A quantum dot of 16 unit cubes in two layers

Layer 1:
A B C D
E F G H
I · · ·

Layer 2:
· J K ·
L M N ·
O P · ·

Layers are stacked along z, with x to the right and y up the page. Bound the lowest eigenvalue λ of the continuum −∇² in the union of A to P, with ψ = 0 on its surface. How is the kinetic energy shared between the directions?

Bounds, including the ranges in percent, are rounded outwards (lower ones down, upper ones up). Gaps and those ranges come from the printed bounds.

Enlarging the dot lowers λ, so the enclosing 4×3×2 box gives λ ≥ π²(1/16 + 1/9 + 1/4) ≥ 4.180. The ball of the same volume 16, with a radius just under 1.5632, lies lower too (Faber–Krahn), so λ ≥ π²/1.5632² ≥ 4.038. Along a wall-to-wall chord of length ℓ, the kinetic energy is at least π²/ℓ² per unit probability. Summed over the axis-parallel chords through a point, 1/ℓ² is 1/16 + 1/9 + 1/4 = 61/144 in E; 1/9 + 1/9 + 1/4 = 17/36 in M; 1/16 + 1/4 + 1/4 = 9/16 in B, C, F and G; 1/9 + 1/4 + 1/4 = 11/18 in J, L and N; 1/4 + 1/4 + 1/4 = 3/4 in K and O; 1/16 + 1/9 + 1 = 169/144 in A; and no less in D, H, I and P. So λ ≥ 61π²/144 ≥ 4.180.

A plane section, which costs at least its own lowest level (certified separately), can replace two of the chords. Each cube then pays for its section and for the chord normal to it.

normal | sections and their lower bounds | a cheapest cube | λ ≥
x | AEILO, BFJMP 4.69; CGKN 4.93; DH 12.33 | A: 4.69 + π²/16 | 5.30
y | EFGHLMN 3.49; ABCDJK 4.48; IOP 9.58 | E: 3.49 + π²/9 | 4.58
z | ABCDEFGHI 3.04; JKLMNOP 3.68 | B: 3.04 + π²/4 | 5.50

The inscribed 2×2×2 box BCFGJKMN gives λ ≤ 3π²/4 ≤ 7.403. A better trial state mixes the normalized ground states of four boxes, each extended by zero: u₁ on BCFGJKMN (2×2×2, level 7.403), u₂ on ABCDEFGH (4×2×1, level 12.96), u₃ on EFGLMN (3×1×2, level 13.44) and u₄ on LMOP (2×2×1, level 14.81). Where they overlap, (∫uᵢuⱼ, ∫∇uᵢ·∇uⱼ) is (0.509, 2.83) for u₁u₂; (0.486, 2.94) for u₁u₃; (0.0608, −0.150) for u₁u₄; (0.321, 1.79) for u₂u₃; (0.291, 1.77) for u₃u₄. These are rounded to the safe side, and ψ = 10u₁ + 2u₂ + u₃ + u₄ has ∫ψ² ≥ 139.162 and ∫|∇ψ|² ≤ 1000.09, so λ ≤ 7.187.

Hersch's method gives each shared face its own number p, and adds p∫ψ² over that face to the energy on one side and −p∫ψ² on the other, which changes nothing in total. Each cube then separates into intervals with these Robin coefficients at their ends (∞ at walls), and λ is at least the lowest cube's level. The table gives each interval's two coefficients and its ground state, with rounded constants and coordinates measured within the cube, and adds up the exact levels, each rounded down.

cube | x ends: ground state | y | z | level ≥
A | (∞, −1.8): sinh(1.68x) | (−1.2, ∞): sinh(0.790(1−y)) | (∞, ∞): sin(πz) | −2.82 − 0.63 + 9.86 = 6.41
B | (1.8, 0.3): cos(1.22x − 0.98) | (−0.4, ∞): sin(1.26(1−y)) | (∞, 0.3): sin(1.74z) | 1.48 + 1.59 + 3.03 = 6.10
C | (−0.3, 2.5): sin(0.903(1−x) + 0.35) | (−0.1, ∞): sin(1.50(1−y)) | (∞, 0.3): sin(1.74z) | 0.81 + 2.26 + 3.03 = 6.10
D | (−2.5, ∞): sinh(2.46(1−x)) | (0, ∞): cos(πy/2) | (∞, ∞): sin(πz) | −6.08 + 2.46 + 9.86 = 6.24
E | (∞, −0.7): sin(0.921x) | (1.9, 1.2): cos(1.55y − 0.89) | (∞, 0.2): sin(1.69z) | 0.84 + 2.39 + 2.85 = 6.08
F | (0.7, 0.3): cos(0.945x − 0.64) | (∞, 0.4): sin(1.79y) | (∞, −0.2): sin(1.43z) | 0.89 + 3.20 + 2.05 = 6.14
G | (−0.3, 2.5): sin(0.903(1−x) + 0.35) | (∞, 0.1): sin(1.63y) | (∞, 0.1): sin(1.63z) | 0.81 + 2.66 + 2.66 = 6.13
H | (−2.5, ∞): sinh(2.46(1−x)) | (∞, 0): sin(πy/2) | (∞, ∞): sin(πz) | −6.08 + 2.46 + 9.86 = 6.24
I | (∞, ∞): sin(πx) | (∞, −1.9): sinh(1.80y) | (∞, −1.1): sinh(0.553z) | 9.86 − 3.24 − 0.31 = 6.31
J | (∞, 0.3): sin(1.74x) | (−0.5, ∞): sin(1.17(1−y)) | (−0.3, ∞): sin(1.35(1−z)) | 3.03 + 1.35 + 1.82 = 6.20
K | (−0.3, ∞): sin(1.35(1−x)) | (0, ∞): cos(πy/2) | (−0.3, ∞): sin(1.35(1−z)) | 1.82 + 2.46 + 1.82 = 6.10
L | (∞, −1.1): sinh(0.553x) | (1.3, ∞): sin(2.12(1−y)) | (−0.2, ∞): sin(1.43(1−z)) | −0.31 + 4.49 + 2.05 = 6.23
M | (1.1, 0.5): cos(1.16x − 0.76) | (2.4, 0.5): sin(1.39y + 0.53) | (0.2, ∞): sin(1.69(1−z)) | 1.35 + 1.93 + 2.85 = 6.13
N | (−0.5, ∞): sin(1.17(1−x)) | (∞, 0): sin(πy/2) | (−0.1, ∞): sin(1.50(1−z)) | 1.35 + 2.46 + 2.26 = 6.07
O | (∞, 0.2): sin(1.69x) | (∞, −1.3): sinh(0.978y) | (1.1, ∞): sin(2.06(1−z)) | 2.85 − 0.96 + 4.24 = 6.13
P | (−0.2, ∞): sin(1.43(1−x)) | (∞, −2.4): sinh(2.36y) | (∞, ∞): sin(πz) | 2.05 − 5.56 + 9.86 = 6.35

Hence λ ≥ 6.07, set by N, which beats the planes' 5.50. Subdividing tightens this. Each row below uses the optimal p on its grid for the lower bound, and Rayleigh–Ritz with piecewise triquadratic functions for the upper one. Graded parts grow as 1:3:5 from both ends.

parts per side | numbers p | functions | lower | upper | gap/upper | time
1 | 25 | 53 | 6.15 | 6.77 | 9.2% | 10 ms
2 equal | 292 | 691 | 6.34 | 6.66 | 4.8% | 60 ms
4 equal | 2704 | 6791 | 6.48 | 6.63 | 2.3% | 0.7 s
4 graded | 2704 | 6791 | 6.516 | 6.617 | 1.5% | 0.8 s
6 graded | 9540 | 24443 | 6.560 | 6.611 | 0.77% | 8.0 s

Let T be the ground state's kinetic energy along one axis. Multiplying that term by t is the same as dividing lengths along the axis by √t, and the new level is at most 6.611 + (t − 1)T.

axis | t | lower | upper | hence
x | 0.64 | 5.970 | 6.046 | T ≤ 1.79
x | 1.44 | 7.12 | 7.26 | T ≥ 1.15
y | 0.64 | 5.650 | 5.736 | T ≤ 2.67
y | 1.44 | 7.53 | 7.66 | T ≥ 2.08
z | 0.64 | 5.51 | 5.62 | T ≤ 3.06
z | 1.44 | 7.685 | 7.783 | T ≥ 2.44

With 6.560 ≤ λ ≤ 6.611, T is 17% to 28% of λ along x (the best trial state has 22.9%), 31% to 41% of λ along y (the best trial state has 36.2%) and 36% to 47% of λ along z (the best trial state has 40.9%).